A sum of squares for the Ising model in a tilted field on a star with six arms

Each site has a spin ½ with Pauli matrices X, Y, Z, and a string is a product of these. Enclose the lowest eigenvalue E₀ of
  (a) H = Z₁Z₂ + Z₁Z₃ + Z₁Z₄ + Z₁Z₅ + Z₁Z₆ + Z₁Z₇ − X₁ − 4X₂ − 4X₃ − 4X₄ − 4X₅ − 4X₆ − 4X₇ − Z₁ − Z₂ − Z₃ − Z₄ − Z₅ − Z₆ − Z₇
  (b) H = 2Z₁Z₂ + 2Z₁Z₃ + 2Z₁Z₄ + 2Z₁Z₅ + 2Z₁Z₆ + 2Z₁Z₇ − 2X₁ − X₂ − X₃ − X₄ − X₅ − X₆ − X₇ − 2Z₁ − 2Z₂ − 2Z₃ − 2Z₄ − 2Z₅ − 2Z₆ − 2Z₇

Bounds are rounded outwards (lower ones down, upper ones up). Unless stated otherwise, percentages come from the rounded numbers as printed.

(a) Giving each term its own lowest eigenvalue, E₀ ≥ −38. The aim is to write the energy as a constant plus squares A†A, whose means cannot be negative. H is unchanged by the site permutations (2 3 4 5 6 7) and (2 3). Average the ground state over the group that these generate, and write ≃ between operators that then have equal means. Then H ≃ 6Z₁Z₂ − X₁ − 24X₂ − Z₁ − 6Z₂. In A†A, two strings with real coefficients leave a cross term only if they commute, and a relative factor i reverses that. Take
  A₁ = 10Z₁Z₆ + 3X₆ − 4Z₁ − Z₆ − 12iZ₁Y₆
    A₁†A₁ = 270 − 80Z₆ − 20Z₁ − 240X₆ + 80Z₁Z₆ ≃ 270 − 80Z₂ − 20Z₁ − 240X₂ + 80Z₁Z₂
  A₂ = 2 − 2X₁ + Z₁
    A₂² = 9 − 8X₁ + 4Z₁
Let W = 3A₁†A₁ + 5A₂², and compare it with the energy term by term:
operator | coefficient in W | in 40H
Z₁Z₂ | 3·80 = 240 | 240
X₁ | 5·(−8) = −40 | −40
X₂ | 3·(−240) = −720 | −960
Z₁ | 3·(−20) + 5·4 = −40 | −40
Z₂ | 3·(−80) = −240 | −240
1 | 3·270 + 5·9 = 855 | 0
So 40H ≃ W − 855 − 240X₂. As ⟨W⟩ ≥ 0 and no string's mean exceeds 1 in size, E₀ ≥ (−855 − 240)/40 = −219/8 = −27.375.

For an upper bound, take these blocks side by side (unnormalized, with Z = 1 on ↑):
  |↑↑⟩ + |↑↓⟩ + 3|↓↑⟩ + 2|↓↓⟩ on sites 1 and 6, with ⟨X₁⟩ = 2/3, ⟨Z₁⟩ = −11/15, ⟨X₆⟩ = 14/15, ⟨Z₆⟩ = 1/3, ⟨Z₁Z₆⟩ = −1/3
  3|↑⟩ + 2|↓⟩ on site 2, with ⟨X₂⟩ = 12/13, ⟨Z₂⟩ = 5/13
  3|↑⟩ + 2|↓⟩ on site 3, with ⟨X₃⟩ = 12/13, ⟨Z₃⟩ = 5/13
  3|↑⟩ + 2|↓⟩ on site 4, with ⟨X₄⟩ = 12/13, ⟨Z₄⟩ = 5/13
  3|↑⟩ + 2|↓⟩ on site 5, with ⟨X₅⟩ = 12/13, ⟨Z₅⟩ = 5/13
  3|↑⟩ + 2|↓⟩ on site 7, with ⟨X₇⟩ = 12/13, ⟨Z₇⟩ = 5/13
A term's mean is the product of its parts' means in the blocks. This gives ⟨H⟩ = (−11/15)·(5/13) + (−11/15)·(5/13) + (−11/15)·(5/13) + (−11/15)·(5/13) − 1/3 + (−11/15)·(5/13) − 2/3 − 4·(12/13) − 4·(12/13) − 4·(12/13) − 4·(12/13) − 4·(14/15) − 4·(12/13) + 11/15 − 5/13 − 5/13 − 5/13 − 5/13 − 1/3 − 5/13 = −1019/39 ≤ −26.1282.

Hence −27.375 ≤ E₀ ≤ −26.1282, a gap of 4.8% of the trial energy's depth below the spectrum's mean (at 0). Numerically (uncertified) E₀ ≈ −26.3886, so the lower bound has 79% of the slack. Of the unrounded lower bound's slack in the ground state, in shares rounded to add up, the squares in turn hold 48%, 10%, and the leftover terms 42%.

(b) Term by term, E₀ ≥ −34. Average as before. Then H ≃ 12Z₁Z₂ − 2X₁ − 6X₂ − 2Z₁ − 12Z₂. Take
  A₁ = 4 + 4Z₁Z₇ + iY₇ − iY₁Z₇
    A₁†A₁ = 34 + 32Z₁Z₇ + 8Z₁X₇ − 8X₁ ≃ 34 + 32Z₁Z₂ + 8Z₁X₂ − 8X₁
  A₂ = 12Z₁Z₆ + 3X₆ − 12Z₁ − 2Z₆ − 6iZ₁Y₆
    A₂†A₂ = 337 − 288Z₆ − 48Z₁ − 144X₆ − 48Z₁X₆ + 84Z₁Z₆ ≃ 337 − 288Z₂ − 48Z₁ − 144X₂ − 48Z₁X₂ + 84Z₁Z₂
Let W = 6A₁†A₁ + A₂†A₂:
operator | in W | in 24H
Z₁Z₂ | 6·32 + 84 = 276 | 288
X₁ | 6·(−8) = −48 | −48
X₂ | −144 | −144
Z₁ | −48 | −48
Z₂ | −288 | −288
Z₁X₂ | 6·8 − 48 = 0 | 0
1 | 6·34 + 337 = 541 | 0
So 24H ≃ W − 541 + 12Z₁Z₂. Thus E₀ ≥ (−541 − 12)/24 = −553/24 ≥ −23.0417.

For an upper bound, take these blocks side by side:
  |↑↑↑⟩ + 7|↓↑↑⟩ + |↓↑↓⟩ + |↓↓↑⟩ on sites 1, 6 and 7, with ⟨X₁⟩ = ⟨X₆⟩ = ⟨X₇⟩ = 7/26, ⟨Z₁⟩ = −25/26, ⟨Z₆⟩ = ⟨Z₇⟩ = 25/26, ⟨Z₁Z₆⟩ = ⟨Z₁Z₇⟩ = −12/13
  6|↑⟩ + |↓⟩ on site 2, with ⟨X₂⟩ = 12/37, ⟨Z₂⟩ = 35/37
  6|↑⟩ + |↓⟩ on site 3, with ⟨X₃⟩ = 12/37, ⟨Z₃⟩ = 35/37
  6|↑⟩ + |↓⟩ on site 4, with ⟨X₄⟩ = 12/37, ⟨Z₄⟩ = 35/37
  6|↑⟩ + |↓⟩ on site 5, with ⟨X₅⟩ = 12/37, ⟨Z₅⟩ = 35/37
This gives ⟨H⟩ = 2·(−25/26)·(35/37) + 2·(−25/26)·(35/37) + 2·(−25/26)·(35/37) + 2·(−25/26)·(35/37) + 2·(−12/13) + 2·(−12/13) − 2·(7/26) − 12/37 − 12/37 − 12/37 − 12/37 − 7/26 − 7/26 − 2·(−25/26) − 2·(35/37) − 2·(35/37) − 2·(35/37) − 2·(35/37) − 2·(25/26) − 2·(25/26) ≤ −22.8336.

Hence −23.0417 ≤ E₀ ≤ −22.8336, a gap of 0.91% of the trial energy's depth below the spectrum's mean (at 0). Numerically E₀ ≈ −22.9470, so the upper bound has 54% of the slack. The squares hold 22%, 51%, and the leftover terms 27%.